Diffusion coefficient of a lattice gas whose particles have two internal states

Each site of an infinite chain is empty (0) or holds one particle, in state X or Y. Strings of adjacent sites change at these rates:
X0 ⇌ 0X: 1 both ways
X ⇌ Y: 1/2 both ways
XX ⇌ YY: 1 both ways
In equilibrium the sites are independent, and 0, X, Y have probabilities 1/2, 1/4, 1/4. Particles are conserved, so there is no gap: if nothing else is conserved, hydrodynamics predicts that a wave of small wave number k relaxes at the rate Dk². Bound the Green–Kubo coefficient D.

Bounds are rounded outwards (lower ones down, upper ones up). Percentages come from the printed bounds, and the one after “at least” is rounded down.

The density is 1/2, and the particle number's variance per site is χ = 1/4. By the Varadhan–Spohn formula, Dχ is the infimum of ΣPc(d + δG)². The sum is over the forward moves, of probability P, rate c and particle displacement d, and δG is the change in any weighted count G of local patterns. G = 0 gives Dχ ≤ (1/8) = 1/8, so D ≤ 1/2.

Upper bounds. Let N count a pattern, with * for any site. Scaling one count optimally removes b²/A, where b = ΣPc·d·δG and A = ΣPc·δG². For G = N(XY) − N(YX), the flux Pc splits by (d, δG), apart from (0, 0), as (0, −1): 3/64, (0, 1): 3/64, (1, 0): 9/128, (1, 1): 3/64, (1, 2): 1/128. The distinct gains from a pattern of up to 3 sites that contains no 0, alone or less its mirror image:
G | b | A | D ≤
N(XY) | 1/32 | 13/128 | 0.4616
N(XXY) | 1/128 | 97/2048 | 0.4949
N(XY) − N(YX) | 1/16 | 11/64 | 0.4091
N(XXY) − N(YXX) | 1/64 | 75/1024 | 0.4867
Together, N(XY) − N(YX), N(XYY) − N(YYX) and N(X*Y) − N(Y*X) have A = [[176,60,−16], [60,75,48], [−16,48,224]]/1024 and b = (1/16, 1/64, 0). The weights −A⁻¹b = (−304/709, 0.173, −48/709) remove b·A⁻¹b, and give D ≤ 0.4037.

Lower bounds. Take other reversible rates a, of either sign, on the same moves, such that forward minus backward rates in a window equal h(window less its last site) − h(window less its first). Then ΣPa·δG = 0 for every G, and Cauchy–Schwarz gives Dχ ≥ (ΣPad)²/Σ(Pa²/c).
With each rule padded to 2 sites (an odd extra site goes on the right), take a = 1 for X0→0X, 1 for XX→YX, 1 for XY→YY, −1 for XX→YY, and otherwise 0. Then h = [X], where brackets test a pattern. So Dχ ≥ (1/8)²/(7/16), and D ≥ 1/7.
With each rule padded to 3 sites (an odd extra site goes on the right), take a = 2 for X00→0X0, 2 for X0X→0XX, 2 for X0Y→0XY, 1 for 0XX→0YX, 1 for 0XY→0YY, −1 for XX0→XY0, −1 for YX0→YY0, and otherwise 0. Then h = 2[X*] − [XX] − [XY] + [YX] + [YY]. So Dχ ≥ (1/4)²/(3/4), and D ≥ 1/3.

Optimizing over all patterns, or all such rates, within a window:
sites | independent choices of a | D ≥ | D ≤ | seconds
2 | 1 | 0.1428 | 0.4091 | <0.01
3 | 3 | 0.3333 | 0.4004 | 0.01
4 | 10 | 0.3651 | 0.3988 | 0.1
5 | 28 | 0.3932 | 0.3986 | 0.6
6 | 87 | 0.3957 | – | 0.6

So 0.3957 ≤ D ≤ 0.3986, a width of 0.73% of the upper bound. The uncorrelated estimate G = 0 is too high by at least 25%. With the same rates at other densities (a on 5 sites, G on 4):
density | bound from G = 0 | D ≥ | D ≤
1/10 | 0.5000 | 0.4698 | 0.4721
1/4 | 0.5000 | 0.4344 | 0.4387
3/4 | 0.5000 | 0.3659 | 0.3711
9/10 | 0.5000 | 0.3539 | 0.3581